Diamagnetism and the Landau bound combined

(a) A particle in the plane has H = Π² + V, where Π = p − A and ħ = 2m = 1. The field curl A is B = 2, and V = r² + r. Enclose its lowest energy E₀ over all angular momenta.
(b) As in (a), with B = 8.

Bounds are rounded outwards (lower ones down, upper ones up). Gaps and percentages come from the rounded numbers as printed.

(a) As [Π₁, Π₂] = iB, Π² − B is a square. By the diamagnetic inequality also Π² ≥ div W − W² for any radial field W, with div W = W′ + W/r. Mixing them in shares θ and 1 − θ gives H ≥ U = V + θB + (1 − θ)(div W − W²).

θ = 1 has U = r² + r + 2, and so E₀ ≥ 2.

θ = 0 with W = r + 1/4 has
  U = r² + r + (−r² − r/2 + 31/16 + 1/(4r)) = r/2 + 31/16 + 1/(4r)
  r(U − 21/8) = r²/2 − 11r/16 + 1/4 = (1/2)(r − 11/16)² + 7/512 ≥ 0
so E₀ ≥ 21/8 = 2.625.

θ = 2/3 with W = 5r/3 + 1/3 has
  U = r² + r + (2/3)·2 + (1/3)(−25r²/9 − 10r/9 + 29/9 + 1/(3r)) = 2r²/27 + 17r/27 + 65/27 + 1/(9r)
  r(U − 221/75) = 2r³/27 + 17r²/27 − 364r/675 + 1/9 = (r − 2/5)²(2r/27 + 31/45) + 1/1125 ≥ 0
so E₀ ≥ 221/75 > 2.946.

Upper bound. Take A azimuthal, of size r. Radial states see the potential 2r² + r. The state ψ = e^(−a²r²/2) has ⟨rⁿ⁺²⟩/⟨rⁿ⟩ = (n + 2)/(2a²) and ⟨r⟩ = √π/(2a), and kinetic energy a². So ⟨H⟩ = a² + 2/a² + √π/(2a), which has a minimum near a = 1.26, and a = 4/3 gives E₀ ≤ 16/9 + 9/8 + 3√π/8 = 209/72 + 3√π/8 < 3.568.

So 2.946 ≤ E₀ ≤ 3.568, a gap of 28% of ⟨Π²⟩ (2.23). Numerically (uncertified) E₀ ≈ 3.5499. On the same scale the lower bounds 2.000, 2.625 and 2.946 miss it by 70%, 41% and 27%, and the upper by 0.81%.

(b) θ = 1 has U = r² + r + 8, and so E₀ ≥ 8.

θ = 0 with W = r + 1/4 has
  U = r² + r + (−r² − r/2 + 31/16 + 1/(4r)) = r/2 + 31/16 + 1/(4r)
  r(U − 21/8) = r²/2 − 11r/16 + 1/4 = (1/2)(r − 11/16)² + 7/512 ≥ 0
so E₀ ≥ 21/8 = 2.625.

θ = 9/10 with W = 3r + 1/2 has
  U = r² + r + (9/10)·8 + (1/10)(−9r² − 3r + 23/4 + 1/(2r)) = r²/10 + 7r/10 + 311/40 + 1/(20r)
  r(U − 65/8) = r³/10 + 7r²/10 − 7r/20 + 1/20 = (49/80)(r − 2/7)² + r³/10 + 7r²/80 ≥ 0
so E₀ ≥ 65/8 = 8.125.

Upper bound. Take A azimuthal, of size 4r. Radial states see the potential 17r² + r. The state ψ = e^(−a²r²/2) has ⟨rⁿ⁺²⟩/⟨rⁿ⟩ = (n + 2)/(2a²) and ⟨r⟩ = √π/(2a), and kinetic energy a². So ⟨H⟩ = a² + 17/a² + √π/(2a), which has a minimum near a = 2.06, and a = 2 gives E₀ ≤ 4 + 17/4 + √π/4 = 33/4 + √π/4 < 8.694.

So 8.125 ≤ E₀ ≤ 8.694, a gap of 7.1% of ⟨Π²⟩ (8.01). Numerically (uncertified) E₀ ≈ 8.6797. On the same scale the lower bounds 8.000, 2.625 and 8.125 miss it by 8.5%, 76% and 6.9%, and the upper by 0.18%.